The spinless Salpeter equation for a particle of mass 1 in a power plus a logarithm

In the continuum in three dimensions (ħ = c = 1), H = √(p² + 1) + V(r), with V = r + 4 ln r. Bound the lowest level E for ℓ = 0, 1 and 3. Gaps are relative to the kinetic energy, without the rest mass.

Bounds are rounded outwards (lower ones down, upper ones up). Gaps and other percentages come from the printed numbers.

Two local substitutes for the root give lower bounds. One is Herbst's inequality, which in the sector ℓ is |p| ≥ C/r with C = 2Γ(ℓ/2 + 1)²/Γ(ℓ/2 + ½)². It's applied after √(p² + 1) ≥ s|p| + √(1 − s²) for any s in [0, 1]. The other uses that the square root is operator monotone: for any φ(r), 1 + p² ≥ M = 1 + φ′ + (2ℓ + 2)φ/r − φ², so H ≥ V + √M if M ≥ 0. From above, the root lies below each tangent (1 + p² + μ²)/(2μ), which gives a Schrödinger operator, and Ritz's method can take it exactly in momentum space. All bounds are proved in interval arithmetic. Brackets show the gap to the best bound on the other side.

For ℓ = 0, where the kinetic energy is about 3.58 (uncertified):
- With C = 2/π and s = 0.98, V + 0.98C/r ≥ −3.28, with its minimum at r ≈ 0.15, and the mass adds about 0.199, so E ≥ −3.09 (63%).
- φ = 4.3e^(−r) gives M = 1 + 8.6e^(−r)/r − 4.3e^(−r) − 18.49e^(−2r) and E ≥ −1.74 (26%), tightest at r ≈ 0.18.
- φ = 4.38e^(−r) − 2.4e^(−10r) gives M = 1 + 8.76e^(−r)/r − 4.38e^(−r) − 19.1844e^(−2r) − 4.8e^(−10r)/r + 24e^(−10r) + 21.024e^(−11r) − 5.76e^(−20r) and E ≥ −1.51 (19%), tightest at r ≈ 0.13.
- The best φ solves a Klein–Gordon problem: a validated node count shows 1 + p² ≥ max(−1.26 − V, 0)², so E ≥ −1.26 (12%).
- The nonrelativistic tangent μ = 1 adds 1 to the level of p²/2 + V, at most 0.687, so E ≤ 1.69 (82%).
- The tangent μ = 4.6 adds about 2.409 to the level of p²/9.2 + V, at most −2.715, so E ≤ −0.30 (27%).
- The radial function e^(−5.2r) has ⟨V⟩ ≈ −5.388 and ⟨p²⟩ = 27.04, so Jensen's inequality would put its kinetic term below 5.296. Its momentum density, ∝ p²/(p² + 27.04)⁴, gives about 4.566, so E ≤ −0.82 (12%).
- Polynomials of 4, 6 and 8 terms times e^(−5r) give E ≤ −0.8247, −0.8251 and −0.8252 (3.0 s).
So −1.26 ≤ E ≤ −0.8252, a gap of 12%. The last Ritz step gained under 0.1% of that.

For ℓ = 1, where the kinetic energy is about 3.74 (uncertified):
- With C = π/2 and s = 0.98, V + 0.98C/r ≥ 0.548, with its minimum at r ≈ 0.35, and the mass adds about 0.199, so E ≥ 0.74 (33%).
- φ = 5.3e^(−0.5r) gives M = 1 + 21.2e^(−0.5r)/r − 2.65e^(−0.5r) − 28.09e^(−r) and E ≥ 1.56 (11%), tightest at r ≈ 0.43.
- φ = 2e^(−0.5r) + 13.3r e^(−2r) gives M = 1 + 8e^(−0.5r)/r − e^(−0.5r) − 4e^(−r) + 66.5e^(−2r) − 26.6r e^(−2r) − 53.2r e^(−2.5r) − 176.89r²e^(−4r) and E ≥ 1.75 (5.9%), tightest at r ≈ 0.54.
- The best φ gives E ≥ 1.83 (3.7%).
- The nonrelativistic tangent μ = 1 adds 1 to the level of p²/2 + V, at most 3.526, so E ≤ 4.53 (72%).
- The tangent μ = 4.7 adds about 2.4564 to the level of p²/9.4 + V, at most −0.1563, so E ≤ 2.31 (13%).
- The radial function r e^(−5.1r) has ⟨V⟩ ≈ −2.775 and ⟨p²⟩ = 26.01, so Jensen's inequality would put its kinetic term below 5.198. Its momentum density, ∝ p⁴/(p² + 26.01)⁶, gives about 4.747, so E ≤ 1.98 (4.0%).
- Polynomials of 4, 6 and 8 terms times r e^(−5r) give E ≤ 1.9700, 1.9697 and 1.9696 (3.1 s).
So 1.83 ≤ E ≤ 1.9696, a gap of 3.7%. The last Ritz step gained under 0.1% of that.

For ℓ = 3, where the kinetic energy is about 4.07 (uncertified):
- With C = 9π/8 and s = 0.98, V + 0.98C/r ≥ 4.215, with its minimum at r ≈ 0.73, and the mass adds about 0.199, so E ≥ 4.41 (17%).
- φ = 13/(2 + r) gives M = 1 + 104/(r(2 + r)) − 182/(2 + r)² and E ≥ 4.82 (6.6%), tightest at r ≈ 0.78.
- φ = 4.1/(2 + r) + 8.9r e^(−r) gives M = 1 + 32.8/(r(2 + r)) − 20.91/(2 + r)² + 80.1e^(−r) − 8.9r e^(−r) − 72.98r e^(−r)/(2 + r) − 79.21r²e^(−2r) and E ≥ 5.014 (1.9%), tightest at r ≈ 0.93.
- The best φ gives E ≥ 5.053 (0.90%).
- The nonrelativistic tangent μ = 1 adds 1 to the level of p²/2 + V, at most 6.9533, so E ≤ 7.954 (71%).
- The tangent μ = 5.1 adds about 2.6480 to the level of p²/10.2 + V, at most 2.6400, so E ≤ 5.288 (5.8%).
- The radial function r³ e^(−5.2r) has ⟨V⟩ ≈ 0.0607 and ⟨p²⟩ = 27.04, so Jensen's inequality would put its kinetic term below 5.2953. Its momentum density, ∝ p⁸/(p² + 27.04)¹⁰, gives about 5.0313, so E ≤ 5.092 (0.96%).
- Polynomials of 4, 6 and 8 terms times r³ e^(−5r) give E ≤ 5.08973, 5.08950 and 5.08950 (3.3 s).
So 5.053 ≤ E ≤ 5.08950, a gap of 0.90%. The last Ritz step gained under 0.1% of that.

The step from ℓ = 0 to ℓ = 1 is therefore between 2.65 and 3.23.